Weighted cluster bounds for the extended Hubbard model on the diamond lattice at n = 1/3

Spin-½ electrons move on an infinite three-dimensional lattice with sites A and B in each cell. Each cell's bonds, with the far end's cell offset in brackets, are A–B, B–A(1,0,0), B–A(0,1,0), B–A(0,0,1). Each site has four bonds.

  H = Σ_bonds [−t T_ij + V n_i n_j] + Σ_sites U d_i,

with T_ij = Σ_σ (c†_iσ c_jσ + h.c.), n_i = n_i↑ + n_i↓ and d_i = n_i↑ n_i↓. Here t = 1, V = 2 and U = 4. There are n = 1/3 electrons per site, or 2/3 per cell, and e is the ground-state energy per site. How well do clusters of 2 to 8 sites bound e from below?

Bounds are rounded outwards (lower ones down, upper ones up), and levels are rounded down unless marked “about”. Unless stated otherwise, gaps and percentages come from the printed numbers.

Single bonds. Sharing each site's terms equally among its bonds writes H as a sum of two-site operators h.
  4 per cell: h = −T_12 + 2 n_1 n_2 + (d_1 + d_2). Its covalent and even ionic singlets form [[2, −2], [−2, 1]]. With N = 0 to 4 electrons the lowest levels are 0, −1, 1.5 − 0.5√17 ≥ −0.5616, 4 and 10.
A bond holds N = 2/3 on average, and the cheapest mixture has N = 0 and 1, with weights 1/3 and 2/3, so e ≥ 2 × [1/3 × (0) + 2/3 × (−1)] ≥ −1.3334.

Upper bounds come from trial states. Uncorrelated sites, filled at random so as to minimize just the on-site terms, have energy 4/9. A Hartree–Fock state in a doubled cell (local spins up to 0.12, hardly any net spin, densities that differ by up to 0.08 on equivalent sites) gives e ≤ −0.4849. Separate rods holding 3/4 of the bonds, in matrix-product states of bond dimension 50, give e ≤ −0.4595. A gap is the distance from a lower bound to −0.4849, relative to the energy 4/9 + 0.4849 ≈ 0.9293 gained over the uncorrelated sites.

Anderson's clusters. Averaging a ground state over the lattice's symmetries keeps its energy and gives equivalent terms equal means. All sites are equivalent. So if a cluster operator h has the same total coefficient, for each type of term, as one cell of H − μ Σ n_i, then 2e − (2/3)μ = ⟨h⟩, which is at least the lowest level λ of h over all sectors of particle number and Sᶻ. Each bound has its own best μ, and a cluster's means refer to a mixture of the lowest states of h with the right density. The table gives the lower bound on e when each total is shared equally, and when the shares are optimized. Sites are named by position, so B100 is site B of cell (1,0,0).
row | sites | shape | bonds | largest sector | equal weights | optimized | gap | seconds
(a) | A000 B000 A001 | path | 2 | 9 | −1.4143 | −1.3334 | 91% | <0.1
(b) | A000 B000 A001 A010 | star | 3 | 36 | −1.2389 | −1.1239 | 69% | <0.1
(c) | A000 B000 A001 A010 A100 | star | 4 | 100 | −1.2122 | −1.0449 | 60% | <0.1
(d) | B000 A001 B001 A010 B010 A011 | 6-ring | 6 | 400 | −1.1291 | −1.1291 | 69% | <0.1
(e) | A000 B000 A001 B001 A010 A100 | tree | 5 | 400 | −1.1996 | −1.0360 | 59% | 0.3
(f) | A001 B001 B010 A011 B100 A101 A110 | 6-ring, one dangling site | 7 | 1225 | −1.0507 | −1.0183 | 57% | 0.7
(g) | A001 B001 A002 B010 A011 B011 A101 | tree | 6 | 1225 | −1.1094 | −0.9727 | 52% | 1
(h) | B000 A001 B001 A010 B010 B100 A101 A110 | 8-ring | 8 | 4900 | −1.0243 | −1.0243 | 58% | 2
(i) | A011 B011 A012 A021 B101 B110 A111 B111 | tree | 7 | 4900 | −1.0578 | −0.9167 | 46% | 4
With equal weights (i) loses to some smaller cluster. Optimized, (f) with 7 sites beats every equal-weight row. At equal size, optimized (e) beats (d), (g) beats (f) and (i) beats (h) despite having fewer bonds.

Number the sites as listed, from 1. Row (b) has bonds 12 23 24. Its optimized weights, at μ = −1.27, round to
  h = −4(T_12 + T_23 + T_24)/3 + 3.86(d_1 + d_3 + d_4)/3 + 4.14 d_2 + 8(n_1 n_2 + n_2 n_3 + n_2 n_4)/3 + 0.64(n_1 + n_3 + n_4)/3 + 1.9 n_2.
With 0, 1, 2, … electrons the lowest levels are about 0.00, −1.402, −1.399, −0.33, 1.00, 2.73, 4.38, 22.70, 45.08. The proved minimum gives e ≥ [−1.4019 − 1.27 × 2/3]/2 ≥ −1.1243. A separate certificate, not shown, has less rounded coefficients, and its own minimum over all particle numbers gives −1.1239.

Row (c) has bonds 12 23 24 25. Its optimized weights, at μ = −1.49, round to
  h = −4(T_12 + T_23 + T_24 + T_25)/4 + 2.9(d_1 + d_3 + d_4 + d_5)/4 + 5.1 d_2 + 8(n_1 n_2 + n_2 n_3 + n_2 n_4 + n_2 n_5)/4 + 1.22(n_1 + n_3 + n_4 + n_5)/4 + 1.76 n_2.
The levels are about 0.00, −1.096, −1.097, −0.18, 0.49, 1.40, 2.57, 3.70, 4.81, 22.88, 45.96. The proved minimum gives e ≥ [−1.0966 − 1.49 × 2/3]/2 ≥ −1.0450. A separate certificate with less rounded coefficients gives −1.0449.

Row (e) has bonds 12 23 25 26 34. Its optimized weights, at μ = −0.84, round to
  h = −1.35(T_12 + T_25 + T_26)/3 − 1.64 T_23 − 1.01 T_34 + 1.13(d_1 + d_5 + d_6)/3 + 4.95 d_2 + 2.22 d_3 − 0.3 d_4 + 5.8(n_1 n_2 + n_2 n_5 + n_2 n_6)/3 + 1.97 n_2 n_3 + 0.23 n_3 n_4 − 1.11(n_1 + n_5 + n_6)/3 + 0.59 n_2 + 1.52 n_3 + 0.68 n_4.
The levels are about 0.00, −1.27, −1.512, −1.43, −1.503, −1.46, −1.37, −1.31, −1.25, 1.30, 5.54, 22.04, 43.36. The proved minimum gives e ≥ [−1.5119 − 0.84 × 2/3]/2 ≥ −1.0360.

Row (i) has bonds 12 23 24 27 57 67 78. In its certificate, at μ = −0.3, h is the sum over rows of the coefficient times the average of the operators.
operators | equal share | mean at equal shares (uncertified) | optimized coefficient, rounded
T_ij, total −4:
  T_12, T_23, T_24, T_57, T_67, T_78 | 6/7 | 0.71 | −2.52
  T_27 | 1/7 | 0.68 | −1.48
d_i, total 8:
  d_1, d_3, d_4, d_5, d_6, d_8 | 3/4 | 0.01 | 1.8
  d_2, d_7 | 1/4 | 0.06 | 6.2
n_i n_j, total 8:
  n_1 n_2, n_2 n_3, n_2 n_4, n_5 n_7, n_6 n_7, n_7 n_8 | 6/7 | 0.05 | 6.31
  n_2 n_7 | 1/7 | 0.17 | 1.69
n_i, total 0.6:
  n_1, n_3, n_4, n_5, n_6, n_8 | 3/4 | 0.27 | −0.95
  n_2, n_7 | 1/4 | 0.52 | 1.55
The levels are about 0.00, −1.21, −1.633, −1.626, −1.635, −1.56, −1.48, −1.36, −1.24, −1.04, −0.85, −0.65, −0.47, 5.31, 13.33, 26.11, 41.20. The proved minimum gives e ≥ [−1.6347 − 0.3 × 2/3]/2 ≥ −0.9174. A separate certificate with less rounded coefficients gives −0.9167. Equal weights let ⟨n_2⟩ exceed ⟨n_1⟩ by 0.25, and the optimum brings both to about 0.33.

Reweighting (i) gains 0.1411, or 25% of its gap at equal weights. By the unrounded bounds of separate runs, reweighting only n_i gives 47% of that gain, only d_i gives 39%, only n_i n_j gives 37% and only T_ij gives under 1%. Reweighting all but n_i gives 77%, all but d_i gives 83%, all but n_i n_j gives 99% and all but T_ij gives 69%.

The gap 0.4318 of (i) splits among the terms of H by the difference of their uncertified means:
term | coefficient per site | mean in the bound | in the best trial state | part of the gap
T_ij | −2 | 0.586 | 0.444 | 0.284
d_i | 4 | 0.015 | 0.021 | 0.024
n_i n_j | 4 | 0.049 | 0.080 | 0.124

Result: −0.9167 ≤ e ≤ −0.4849, a gap of 46%. The lower bound comes from the separate certificate for row (i).